Which operators carry a lower bound: 5 electrons in 4 orbitals of F···H···NH₂ with H1 1.05 Å from F and 1.41 Å from N

The reacting complex F···H···NH₂, with H1 1.05 Å from F and 1.41 Å from N, in a straight line. We keep 5 electrons in 4 localized ROHF/6-31G orbitals of the doublet, and freeze the other 14. Filled in the mean field: 1 = σ(H1–F), 2 = p(F). Half filled: 3 = p(N). Empty: 4 = σ*(H1–F).

Let a_p and b_p remove an up and a down electron from orbital p, and E_pq = a_p†a_q + b_p†b_q. Then H = Σ h_pq E_pq + ½ Σ (pq|rs) (E_pq E_rs − δ_qr E_ps) is defined by these rounded integrals, with h_pq = h_qp and (pq|rs) = (qp|rs) = (rs|pq). Any others are set to zero. That can drop small repulsion integrals, apart from their mean field, which we add to h. With that and the rounding, this H is only a model of the active space. Energies are in millihartree.
h11 = −3506, h22 = −3056, h33 = −1569, h44 = −1962, h12 = 9, h13 = −172, h14 = 419, h23 = −29, h24 = −9, h34 = 220
(11|11) = 886, (11|22) = 738, (11|33) = 276, (11|44) = 671, (22|22) = 888, (22|33) = 223, (22|44) = 530, (33|33) = 669, (33|44) = 372, (44|44) = 658
(12|12) = 64, (13|13) = 17, (14|14) = 166, (23|23) = 2, (24|24) = 20, (34|34) = 28
(11|12) = −3, (11|13) = 73, (11|14) = −126, (11|23) = 10, (11|24) = 2, (11|34) = −69, (22|12) = −3, (22|13) = 74, (22|14) = −183, (22|23) = 16, (22|24) = 5, (22|34) = −63, (33|13) = −42, (33|14) = 38, (33|23) = −7, (33|24) = −2, (33|34) = 64, (44|12) = −4, (44|13) = 23, (44|14) = 17, (44|23) = 3, (44|34) = −36
(12|23) = 7, (12|24) = −28, (13|14) = −39, (13|23) = 3, (13|34) = −13, (14|23) = −6, (14|24) = −3, (14|34) = 16, (23|24) = −4, (23|34) = −3

E₀ is the lowest energy of this finite-basis H for N↑ = 3 up and N↓ = 2 down electrons. Write u_p = a_p†a_p and d_p = b_p†b_p for the occupations. ⟨H⟩ is linear in the moments, the expectation values of normal-ordered products, which make up the reduced density matrices (RDMs). As H is real, we can take the state to be real, so that a product and its adjoint have the same moment. Minimizing ⟨H⟩ over all values of the moments that meet a chosen set of necessary conditions is a semidefinite program, and gives a lower bound (the variational 2-RDM method, or bootstrap).

The N-representability conditions that we impose are:
- Sum rules: ⟨(N↑ − 3)X⟩ = ⟨(N↓ − 2)X⟩ = 0, where X is 1, a_p†a_q or b_p†b_q.
- Box bounds: a product of occupations has a moment between 0 and 1, and any other moment is within ±0.5.
- ⟨A†A⟩ ≥ 0 for each single operator A that is a product of one or two creators or annihilators.
- The square O†O has ⟨O†O⟩ ≥ 0 for every real combination O of the operators in a chosen basis, so that their moment matrix ⟨A†B⟩ is positive semidefinite. It has a block for each way of changing N↑ and N↓: a†a (with b†b and 1), a†b, b†a, aa, ba, bb, a†a†, a†b†, b†b†, a, b, a† and b†. Complete blocks give the P (pair), Q (hole pair) and G (particle–hole) conditions.

This H is small enough to diagonalize, so we do that first. To make a trial state, we take the main kets of the exact lowest state, and optimize and round their amplitudes. This trial state, which we don't normalize, gives an upper bound. In its kets, pq creates the singlet pair a_p†b_q† + a_q†b_p†, pp creates a_p†b_p†, and a lone p creates a_p†.
ψ = 200|11 22 3⟩ − 15|22 44 3⟩ − 4|22 33 4⟩ − 3|22 34 1⟩ − 2|11 44 3⟩ + 2|22 44 1⟩
Its energy is U ≈ −9129.734, and its correlation energy, counted from its first ket, is 13.7. The orbitals hold 1.99, 2.00, 1.00 and 0.01 electrons. By the gap we mean U minus the lower bound, and by a gain or loss a rise or fall of the lower bound. We also use E₀ to judge our progress and decide when to stop.

We start with all 137 operators in the basis. The bound is then −9129.902, and the gap is 0.168. Adding the T1 and T2 conditions as well, ⟨O†O + OO†⟩ ≥ 0 for every cubic O, would leave 0.168. The question is which of our operators the bound needs, if we let the gap grow to a limit of about 1.4. Choices are made before rounding, and ties or very near ties are broken arbitrarily. Gains, losses and computed bounds follow from the rounded gaps, so a very small gain or loss shows as zero. Moments, matrix entries, weights and other diagnostics are each rounded from unrounded values, so they can disagree in the last digits, or show as zero when small. Numbers are computed in floating point unless they are called proved. Proved bounds are rounded outwards, and the windows between them come from the printed numbers, as do percentages. By the minimizer we mean the optimal moments, taken near their analytic centre if they aren't unique.

Leaving aside the smallest blocks:
block | operators | gap without it | gap with no other block
a†a | 33 | 0.323 | 2.528
a†b | 16 | 0.168 | 648
b†a | 16 | 0.168 | 1189
aa | 6 | 0.168 | 2897
ba | 16 | 0.168 | 1080
bb | 6 | 0.168 | 2852
a†a† | 6 | 0.168 | 2924
a†b† | 16 | 0.408 | 739
b†b† | 6 | 0.168 | 2852

The dual solution is a certificate: it writes ⟨H⟩ as the bound plus nonnegative terms, such as weighted squares. A term's slack is its value in ψ, so the slacks add up to the gap and show where the bound, or ψ, falls short. In a tight certificate, an operator's square can therefore have a large weight only if the operator nearly annihilates ψ. A certificate's split into squares isn't unique, so squares that we quote in different places can come from different splits.

These are some of the certificate's main squares:
weight | operator | slack
999 | a2†b4 − 0.28 a1†b3 + 0.24 a2†b3 − 0.2 a1†b4 + … | 0.001
960 | a1†b1† − 0.11 a2†b3† − 0.11 a2†b4† + 0.1 a1†b4† + … | 0.008
800 | a1†b4 − 0.14 a1†b3 + 0.13 a1†b1 − 0.08 a4†b1 + … | 0.001
274 | b1†b4 − 0.6 a1†a4 + 0.24 u3 + 0.24 a2†a1 + … | 0.005
209 | a2†a4 + 0.79 b1†b3 + 0.37 a1†a4 + 0.24 a2†a1 + … | 0.015
28 | a1†a4 − a2†a1 − 0.84 b2†b3 − 0.81 a3†a4 + … | 0.006
Since a2†b4 puts an electron into the nearly full p(F), it nearly annihilates ψ, and its square averages to only 0.0001 there.
Since a1†b1† puts an electron into the nearly full σ(H1–F), it nearly annihilates ψ, and its square averages to only 0.0060 there.
To see why a1†b4 and a4†b1 go together, note that a1†b4|22 44 3⟩ = −a4†b1|11 22 3⟩. These kets have amplitudes −15 and 200 in ψ, so they cancel in a1†b4 − 0.075 a4†b1. Its square averages to 0 in ψ, against 0.0056 for a1†b4 alone.

We first remove the whole of blocks a†b, b†a, aa, ba, bb, a†a†, b†b†, a, b, a† and b†, which leaves a gap of 0.169. We then try removing each operator in turn, and drop u2, a2†a3, a3†a2, u4 and d2, which add little. That leaves a gap of 0.171. From here we remove one operator at a time. Removing an operator is like adding an infinite ε to its diagonal entry in the moment matrix. As ε grows, the bound falls at the rate Z, the operator's diagonal entry in the certificate's Gram matrix. But Z shrinks as other operators take over, at first over the range r = −Z/(dZ/dε). So Zr is a rough guide to the loss. It is usually too low, and far too low if the others can't take over fully. One extra solve gives Z and r for every operator, from the interior-point solver's Hessian on the central path at a barrier weight of gap/200. The first time, we try every removal by solving again. After that we try the four with the least Zr, five at random, and those that lost least when last tried. We take the one that loses least, and the tables show it with a random sample of the others that we tried.

With 44 operators left, the gap is 0.171. We try 44 removals, and show 7.
operator | Z | r | Zr | loss
u1 | 70 | 0.000050 | 0.004 | 0.002
u3 | 101 | 0.000070 | 0.007 | 0.009
d1 | 85 | 0.000047 | 0.004 | 0.002
b1†b4 | 481 | 0.00035 | 0.17 | 1.449
d4 | 37 | 0.00012 | 0.004 | 0.002
a1†b1† | 946 | 0.00030 | 0.28 | 1.975
a1†b3† | 20 | 0.00076 | 0.015 | 0.020
We remove d1, which counts the down electrons in σ(H1–F). That makes the constant matter more: its loss rises from 0.005 to 0.013.

Next we remove b1†b2, which leaves a gap of 0.176.

With 42 operators left, the gap is 0.176. We try 12 removals, and show 8.
operator | Z | r | Zr | loss
u1 | 27 | 0.00019 | 0.005 | 0.005
a2†a1 | 11 | 0.00011 | 0.001 | 0.567
a3†a1 | 15 | 0.00011 | 0.002 | 0.688
a4†a2 | 0.034 | 0.58 | 0.020 | 0.032
d4 | 26 | 0.00032 | 0.008 | 0.008
a1†b4† | 75 | 0.00010 | 0.008 | 0.016
a2†b1† | 754 | 0.000065 | 0.049 | 152.6
a2†b3† | 68 | 0.00018 | 0.012 | 47.8
We remove u1, which counts the up electrons in σ(H1–F). That makes b4†b1 matter more: its loss rises from 0.315 to 0.422.

With 41 operators left, the gap is 0.181. We try 21 removals, and show 7.
operator | Z | r | Zr | loss
b1†b3 | 55 | 0.00017 | 0.009 | 0.032
b2†b1 | 119 | 0.00034 | 0.040 | 0.025
b4†b2 | 0.054 | 0.49 | 0.026 | 0.028
d4 | 3.4 | 0.0012 | 0.004 | 0.004
a1†b3† | 21 | 0.0079 | 0.17 | 44.5
a2†b3† | 63 | 0.00020 | 0.013 | 48.0
a3†b2† | 100 | 0.00017 | 0.017 | 13.04
We remove d4, which counts the down electrons in σ*(H1–F).

With 40 operators left, the gap is 0.185. We try 10 removals, and show 6.
operator | Z | r | Zr | loss
a1†a2 | 2.1 | 0.0030 | 0.006 | 0.016
a1†a3 | 2.8 | 0.0025 | 0.007 | 0.198
a3†a1 | 15 | 0.00025 | 0.004 | 0.711
u3 | 89 | 0.00010 | 0.009 | 0.020
a4†a3 | 0.041 | 0.44 | 0.018 | 0.036
b4†b3 | 6.7 | 0.0010 | 0.007 | 0.438
We remove a1†a2, which moves an electron from p(F) to σ(H1–F). That makes a1†b1† matter more: its loss rises from 125.0 to 188.3.

With 39 operators left, the gap is 0.201. We try 10 removals, and show 6.
operator | Z | r | Zr | loss
a2†a1 | 21 | 0.00015 | 0.003 | 6.00
a2†a4 | 359 | 0.00019 | 0.068 | 0.716
a3†a1 | 16 | 0.00024 | 0.004 | 0.696
b2†b1 | 60 | 0.00015 | 0.009 | 0.010
a1†b1† | 957 | 0.00080 | 0.77 | 188.3
a4†b2† | 135 | 0.00048 | 0.065 | 137.3
We remove b2†b1, which moves an electron from σ(H1–F) to p(F). That makes a4†a1 matter more: its loss rises from 1.388 to 2.013.
The new minimizer has ⟨b1†b3⟩ = −0.008 (0.000 in ψ; coefficient −344 in ⟨H⟩, counting every term with this moment) and ⟨d2b1†b4⟩ = 0.0165 (0.0149 in ψ; coefficient −310 in ⟨H⟩). For A = b2†b1, B = b2†b4, C = b2†b3 and D = a4†a2,
⟨A†A⟩ = ⟨d1⟩ − ⟨d1d2⟩ = 0.00009
⟨A†B⟩ = ⟨b1†b4⟩ − ⟨d2b1†b4⟩ = −0.000122, ⟨B†B⟩ = ⟨d4⟩ − ⟨d2d4⟩ = 0.00017
⟨A†C⟩ = ⟨b1†b3⟩ − ⟨d2b1†b3⟩ = −0.00008, ⟨B†C⟩ = ⟨b3†b4⟩ − ⟨d2b3†b4⟩ = −0.00011, ⟨C†C⟩ = ⟨d3⟩ − ⟨d2d3⟩ = 0.00026
⟨A†D⟩ = ⟨a2†b2†b1a4⟩ = 0.0002, ⟨B†D⟩ = ⟨a2†b2†b4a4⟩ = −0.0100, ⟨C†D⟩ = ⟨a2†b2†b3a4⟩ = 0.003, ⟨D†D⟩ = ⟨u2⟩ − ⟨u2u4⟩ = 0.99
So O = A + B + 0.5C + 0.01D has ⟨O†O⟩ = −0.00018, against 0.00010 in ψ.

With 38 operators left, the gap is 0.211. We try 11 removals, and show 8.
operator | Z | r | Zr | loss
1 | 79 | 0.00013 | 0.010 | 0.026
a1†a3 | 2.9 | 0.0026 | 0.008 | 0.206
a2†a1 | 25 | 0.00016 | 0.004 | 6.01
u3 | 75 | 0.00013 | 0.010 | 0.021
a4†a2 | 0.028 | 0.56 | 0.016 | 0.024
b1†b4 | 467 | 0.0017 | 0.79 | 26.25
b4†b2 | 0.063 | 0.51 | 0.032 | 0.030
b4†b3 | 10 | 0.00067 | 0.007 | 0.836
We remove u3, which counts the up electrons in p(N).

With 37 operators left, the gap is 0.232. We try 15 removals, and show 8.
operator | Z | r | Zr | loss
a2†a1 | 91 | 0.00044 | 0.040 | 7.11
a3†a1 | 14 | 0.00045 | 0.006 | 0.815
a4†a2 | 0.030 | 0.57 | 0.017 | 0.027
b4†b2 | 0.060 | 0.58 | 0.035 | 0.048
a2†b1† | 775 | 0.00014 | 0.11 | 255.7
a2†b3† | 46 | 0.00029 | 0.013 | 49.6
a4†b1† | 589 | 0.0037 | 2.2 | 116.8
a4†b3† | 0.69 | 0.60 | 0.41 | 0.504
We remove a4†a2, which moves an electron from p(F) to σ*(H1–F).
The new minimizer has ⟨b1†b2†b4b3⟩ = −0.005 (0.000 in ψ; coefficient 12 in ⟨H⟩) and ⟨a2†b2†b4a4⟩ = −0.0121 (−0.0099 in ψ; coefficient 40 in ⟨H⟩). For A = b2†b4, B = a4†a2 and C = b3†b1,
⟨A†A⟩ = ⟨d4⟩ − ⟨d2d4⟩ = 0.00009
⟨A†B⟩ = ⟨a2†b2†b4a4⟩ = −0.0121, ⟨B†B⟩ = ⟨u2⟩ − ⟨u2u4⟩ = 0.99
⟨A†C⟩ = ⟨b1†b2†b4b3⟩ = −0.005, ⟨B†C⟩ = ⟨a2†b3†b1a4⟩ = 0.00, ⟨C†C⟩ = ⟨d1⟩ − ⟨d1d3⟩ = 0.99
So O = A + 0.01B + 0.005C has ⟨O†O⟩ = −0.000078, against 0.000025 in ψ.

With 36 operators left, the gap is 0.259. We try 12 removals, and show 8.
operator | Z | r | Zr | loss
1 | 0.18 | 0.69 | 0.12 | 0.217
a1†a4 | 851 | 0.00079 | 0.67 | 61.4
a4†a3 | 0.052 | 0.36 | 0.019 | 0.040
b1†b3 | 62 | 0.00018 | 0.011 | 0.084
b3†b2 | 0.045 | 1.2 | 0.054 | 0.077
b4†b2 | 0.084 | 0.65 | 0.055 | 0.063
a2†b4† | 71 | 0.0010 | 0.071 | 161.3
a3†b1† | 444 | 0.00050 | 0.22 | 42.5
We remove a4†a3, which moves an electron from p(N) to σ*(H1–F).
The new minimizer has ⟨b1†b4⟩ = 0.0166 (0.0149 in ψ; coefficient 838 in ⟨H⟩) and ⟨a3†b1†b4a4⟩ = −0.0129 (−0.0099 in ψ; coefficient 32 in ⟨H⟩). For A = b1†b4, B = a4†a1, C = a4†a3 and D = 1,
⟨A†A⟩ = ⟨d4⟩ − ⟨d1d4⟩ = 0.005832
⟨A†B⟩ = ⟨a1†b1†b4a4⟩ = −0.07345, ⟨B†B⟩ = ⟨u1⟩ − ⟨u1u4⟩ = 0.9933
⟨A†C⟩ = ⟨a3†b1†b4a4⟩ = −0.0129, ⟨B†C⟩ = ⟨a1†a3⟩ − ⟨u4a1†a3⟩ = 0.000, ⟨C†C⟩ = ⟨u3⟩ − ⟨u3u4⟩ = 0.99
⟨A†D⟩ = ⟨b1†b4⟩ = 0.01656, ⟨B†D⟩ = ⟨a1†a4⟩ = 0.002, ⟨C†D⟩ = ⟨a3†a4⟩ = 0.003, ⟨D†D⟩ = 1
So O = A + 0.074B + 0.01C − 0.017D has ⟨O†O⟩ = −0.000038, against 0.000011 in ψ.

With 35 operators left, the gap is 0.299. We try 10 removals, and show 7.
operator | Z | r | Zr | loss
b1†b3 | 19 | 0.0010 | 0.019 | 0.111
b1†b4 | 429 | 0.0069 | 3.0 | 26.35
b4†b2 | 0.079 | 0.65 | 0.051 | 0.064
b4†b3 | 9.1 | 0.0013 | 0.012 | 1.636
a2†b3† | 38 | 0.00039 | 0.015 | 49.7
a3†b3† | 551 | 0.0011 | 0.61 | 126.7
a4†b1† | 603 | 0.010 | 6.0 | 117.2
We remove b4†b2, which moves an electron from p(F) to σ*(H1–F). That makes a4†b4† matter more: its loss rises from 3.91 to 22.97.
The new minimizer has ⟨u2a1†a4⟩ = 0.0019 (−0.0011 in ψ; coefficient −310 in ⟨H⟩). For A = a2†a4, B = a2†a1 and C = b4†b2,
⟨A†A⟩ = ⟨u4⟩ − ⟨u2u4⟩ = 0.00023
⟨A†B⟩ = ⟨a1†a4⟩ − ⟨u2a1†a4⟩ = −0.00020, ⟨B†B⟩ = ⟨u1⟩ − ⟨u1u2⟩ = 0.00023
⟨A†C⟩ = ⟨a2†b2†b4a4⟩ = −0.0150, ⟨B†C⟩ = ⟨a1†b4†b2a2⟩ = 0.0001, ⟨C†C⟩ = ⟨d2⟩ − ⟨d2d4⟩ = 0.99
So O = A + 0.6B + 0.02C has ⟨O†O⟩ = −0.00013, against 0.00014 in ψ.

With 34 operators left, the gap is 0.363. We try 12 removals, and show 9.
operator | Z | r | Zr | loss
1 | 0.16 | 0.86 | 0.14 | 0.220
a1†a3 | 1.3 | 0.019 | 0.025 | 0.711
b1†b3 | 16 | 0.0010 | 0.016 | 0.118
b3†b1 | 0.59 | 0.56 | 0.33 | 0.287
b3†b2 | 0.056 | 1.3 | 0.073 | 0.088
b4†b3 | 8.7 | 0.0014 | 0.012 | 1.667
a1†b3† | 25 | 0.014 | 0.35 | 46.9
a2†b3† | 40 | 0.00027 | 0.011 | 49.8
a3†b2† | 86 | 0.00016 | 0.014 | 17.52
We remove b3†b2, which moves an electron from p(F) to p(N). That makes a4†b3† matter more: its loss rises from 0.878 to 7.96.
The new minimizer has ⟨u1u4⟩ = 0.0009 (0.0004 in ψ) and ⟨a1†b2†b3a4⟩ = 0.012 (0.000 in ψ; coefficient −12 in ⟨H⟩). For A = a1†a4, B = b4†b1, C = b3†b1 and D = b3†b2,
⟨A†A⟩ = ⟨u4⟩ − ⟨u1u4⟩ = 0.005953
⟨A†B⟩ = ⟨a1†b1†b4a4⟩ = −0.07332, ⟨B†B⟩ = ⟨d1⟩ − ⟨d1d4⟩ = 0.993
⟨A†C⟩ = ⟨a1†b1†b3a4⟩ = 0.0228, ⟨B†C⟩ = −⟨d1b3†b4⟩ = 0.000, ⟨C†C⟩ = ⟨d1⟩ − ⟨d1d3⟩ = 0.99
⟨A†D⟩ = ⟨a1†b2†b3a4⟩ = 0.0120, ⟨B†D⟩ = −⟨b1†b3†b4b2⟩ = −0.001, ⟨C†D⟩ = ⟨b1†b2⟩ − ⟨d3b1†b2⟩ = 0.00, ⟨D†D⟩ = ⟨d2⟩ − ⟨d2d3⟩ = 1.00
So O = A + 0.07B − 0.02C − 0.012D has ⟨O†O⟩ = −0.00010, against 0.00017 in ψ.

With 33 operators left, the gap is 0.451. We try 9 removals, and show 8.
operator | Z | r | Zr | loss
1 | 0.16 | 0.81 | 0.13 | 0.214
a3†a1 | 24 | 0.00069 | 0.017 | 6.02
b1†b3 | 16 | 0.0011 | 0.018 | 0.175
b3†b1 | 0.57 | 0.32 | 0.18 | 0.302
b3†b4 | 10 | 0.034 | 0.34 | 30.4
b4†b3 | 9.4 | 0.0023 | 0.022 | 1.674
a2†b3† | 39 | 0.00034 | 0.013 | 50.9
a4†b3† | 0.85 | 0.50 | 0.43 | 7.96
We remove b1†b3, which moves an electron from p(N) to σ(H1–F).
The new minimizer has ⟨b3†b4⟩ = −0.0037 (−0.0016 in ψ; coefficient 440 in ⟨H⟩). For A = b1†b4, B = b1†b3 and C = a4†a1,
⟨A†A⟩ = ⟨d4⟩ − ⟨d1d4⟩ = 0.0059
⟨A†B⟩ = ⟨b3†b4⟩ − ⟨d1b3†b4⟩ = −0.0036, ⟨B†B⟩ = ⟨d3⟩ − ⟨d1d3⟩ = 0.0011
⟨A†C⟩ = ⟨a1†b1†b4a4⟩ = −0.074, ⟨B†C⟩ = ⟨a1†b1†b3a4⟩ = 0.021, ⟨C†C⟩ = ⟨u1⟩ − ⟨u1u4⟩ = 0.99
So O = A + 0.9B + 0.05C has ⟨O†O⟩ = −0.0027, against 0.00028 in ψ.

With 32 operators left, the gap is 0.626. We try 10 removals, and show 5.
operator | Z | r | Zr | loss
1 | 0.19 | 0.84 | 0.16 | 0.268
a2†a4 | 183 | 0.00071 | 0.13 | 8.64
a3†a1 | 19 | 0.00088 | 0.017 | 6.01
b1†b4 | 439 | 0.0083 | 3.6 | 93.4
b4†b1 | 4.4 | 0.032 | 0.14 | 0.793
We remove the constant.
The new minimizer has ⟨b1†b4⟩ = 0.028 (0.015 in ψ; coefficient 838 in ⟨H⟩). For A = b1†b4, B = a4†a1 and C = 1,
⟨A†A⟩ = ⟨d4⟩ − ⟨d1d4⟩ = 0.00585
⟨A†B⟩ = ⟨a1†b1†b4a4⟩ = −0.0750, ⟨B†B⟩ = ⟨u1⟩ − ⟨u1u4⟩ = 0.99
⟨A†C⟩ = ⟨b1†b4⟩ = 0.028, ⟨B†C⟩ = ⟨a1†a4⟩ = 0.00, ⟨C†C⟩ = 1
So O = A + 0.08B − 0.03C has ⟨O†O⟩ = −0.00059, against 0.00036 in ψ.

With 31 operators left, the gap is 0.894. We try 11 removals, and show 7.
operator | Z | r | Zr | loss
a1†a3 | 3.1 | 0.010 | 0.031 | 1.084
a1†a4 | 551 | 0.000093 | 0.051 | 63.9
a3†a1 | 23 | 0.0011 | 0.025 | 6.02
b2†b3 | 6.1 | 0.0044 | 0.027 | 32.4
b3†b1 | 0.49 | 0.25 | 0.12 | 0.434
b3†b4 | 63 | 0.017 | 1.1 | 123.5
a3†b4† | 47 | 0.0021 | 0.10 | 113.9
We remove b3†b1, which moves an electron from σ(H1–F) to p(N). That makes a1†b1† matter more: its loss rises from 267.4 to 389.
The new minimizer has ⟨b1†b2†b4b3⟩ = −0.04 (0.00 in ψ; coefficient 12 in ⟨H⟩). For A = b2†b4 and B = b3†b1,
⟨A†A⟩ = ⟨d4⟩ − ⟨d2d4⟩ = 0.0000
⟨A†B⟩ = ⟨b1†b2†b4b3⟩ = −0.045, ⟨B†B⟩ = ⟨d1⟩ − ⟨d1d3⟩ = 0.99
So O = A + 0.05B has ⟨O†O⟩ = −0.0020, against 0.0026 in ψ.

Every removal that we try now would take the gap past our limit, so we stop. A check of all the removals shows that the cheapest, of a1†a3, would raise it to 2.614. We end with these 30 operators, for which the bound is −9131.062 and the gap is 1.328:
Complete blocks: a†b†
Block a†a: a1†a3, a1†a4, a2†a1, a2†a4, a3†a1, a3†a4, a4†a1, b1†b4, b2†b3, b2†b4, d3, b3†b4, b4†b1, b4†b3

Losses don't add. Two operators that can stand in for each other lose more together than the sum, and two that need each other lose less. We try a random 40 of the 374 pairs that share an orbital or a block. These are the three that lose most relative to the sum, the two that lose least, and three more at random:
A | B | without A | without B | without both
b1†b4 | b2†b3 | 143.7 | 40.8 | 177.4
b3†b4 | a2†b3† | 125.1 | 76.1 | 260.9
b3†b4 | a3†b2† | 125.1 | 31.8 | 165.9
b3†b4 | a4†b3† | 125.1 | 58.1 | 245.8
a1†b4† | a2†b1† | 204.5 | 329 | 418
a2†b2† | a3†b1† | 184.9 | 119.3 | 303
a3†b3† | a3†b4† | 177.1 | 137.3 | 275.0
a4†b1† | a4†b4† | 190.8 | 34.8 | 292.3

The sum-of-squares certificate for the conditions that we chose, rounded to rational numbers and verified in exact arithmetic, proves E₀ ≥ −9131.062. These are some of its main squares:
weight | operator | slack
1638 | a1†b1† − 0.09 a4†b1† − 0.08 a1†b4† + 0.07 a4†b4† + … | 0.02
636 | a3†b3† + 0.15 a3†b4† − 0.14 a1†b3† − 0.1 a3†b1† + … | 0.04
555 | a4†b1† + 0.45 a1†b4† − 0.13 a3†b4† − 0.07 a3†b1† + … | 0.20
412 | b1†b4 + 0.49 d3 − 0.23 a1†a4 + 0.2 a3†a4 + … | 0.16
134 | a3†a4 + 0.59 a1†a4 − 0.39 a3†a1 + 0.36 d3 + … | 0.16
78 | a1†a4 − 0.48 b2†b3 + 0.31 d3 + 0.21 b3†b4 + … | 0.12
Note that a1†b1†|22 44 3⟩ = a4†b4†|11 22 3⟩. These kets have amplitudes −15 and 200 in ψ, so they cancel in a1†b1† + 0.075 a4†b4†. Its square averages to 0.00040 in ψ, against 0.0060 for a1†b1† alone.

With the trial state, we have proved −9131.062 ≤ E₀ ≤ −9129.733, a window of 1.329, or 10% of ψ's correlation energy. Our earlier diagonalization gave E₀ ≈ −9129.901, so the lower bound is off by 1.161 and the upper by 0.168.